Sums of squares for the XYZ chain

Each site n ∈ ℤ has a spin ½, with Pauli matrices Xₙ, Yₙ, Zₙ, and

H = Σₙ [XₙXₙ₊₁ + 0.5 YₙYₙ₊₁ + 0.75 ZₙZₙ₊₁].

Bound the ground-state energy per site, e, by writing H as a constant plus squares.

Bounds are rounded outwards (lower ones down, upper ones up), but values after ≈ are rounded to the nearest. Gaps come from the printed numbers, unless stated otherwise.

Term by term, e ≥ −2.25. Anticommuting terms do better: (X₁X₂ + 0.75Z₂Z₃)² = 1.5625, which leaves 0.5Y₁Y₂, so e ≥ −1.25 − 0.5 = −1.75.

A square A†A has a nonnegative mean, and a Pauli string's lies in [−1, 1]. Write ≃ for equality once summed over translates.
A = 7 + 5X₁X₂ + 2Y₂Y₃ + 3Z₂Z₃ has A†A = 87 + 70X₁X₂ − 12X₂X₃ + 28Y₂Y₃ + 42Z₂Z₃ ≃ 87 + 58X₁X₂ + 28Y₁Y₂ + 42Z₁Z₂.
The summand of H is then ≃ (1/58) A†A − 3/2 + (1/58) Y₁Y₂ + (3/116) Z₁Z₂, so e ≥ −3/2 − 1/58 − 3/116 = −179/116 ≈ −1.5431.

Matrix-product states of bond dimension χ give e ≤ −1.333 (χ = 2), −1.353 (χ = 4) and −1.355 (χ = 8 to 32). The best product state found has −1.000, which puts the correlation energy at about 0.355. Gaps to −1.355 below are fractions of that.

A semidefinite program finds the best squares built from all strings, of limited length, in a window of sites, with leftover terms of H bounded by their size:

most factors | most sites spanned | window | strings | e ≥ | gap | time
1 | 1 | 4 | 13 | −2.25 | 252% | 0.02 s
1 | 1 | 12 | 37 | −2.25 | 252% | 0.02 s
2 | 2 | 4 | 40 | −1.519 | 46% | 0.02 s
2 | 2 | 10 | 112 | −1.402 | 13% | 0.06 s
2 | 3 | 6 | 100 | −1.427 | 20% | 0.06 s
3 | 3 | 4 | 112 | −1.519 | 46% | 0.05 s
3 | 3 | 6 | 208 | −1.424 | 19% | 0.2 s
2 | 3 | 10 | 184 | −1.394 | 11% | 0.2 s
3 | 3 | 8 | 304 | −1.393 | 11% | 0.9 s
3 | 3 | 12 | 496 | −1.375 | 5.6% | 6 s
3 | 4 | 6 | 397 | −1.424 | 19% | 0.6 s
4 | 4 | 6 | 640 | −1.424 | 19% | 2 s

So −1.375 ≤ e ≤ −1.355. The lower bound comes from the row (3, 3, 12), by a separate certificate that is not printed. The row (2, 3, 10) falls from −1.394 to −1.410 when the squares may not use Yₙ anywhere, −1.405 without XₙZₙ₊₁, −1.405 without ZₙXₙ₊₁, −1.396 without Zₙ, −1.396 without YₙXₙ₊₁, −1.396 without XₙYₙ₊₁ and −1.395 without XₙXₙ₊₁. Dropping Xₙ alone widens its unrounded gap by under 1%. Other strings, which it uses no more than these, were not tested.

uncertified mean | best row's optimum | trial state
XₙXₙ₊₁ | −0.716 | −0.714
YₙYₙ₊₁ | −0.506 | −0.488
ZₙZₙ₊₁ | −0.541 | −0.531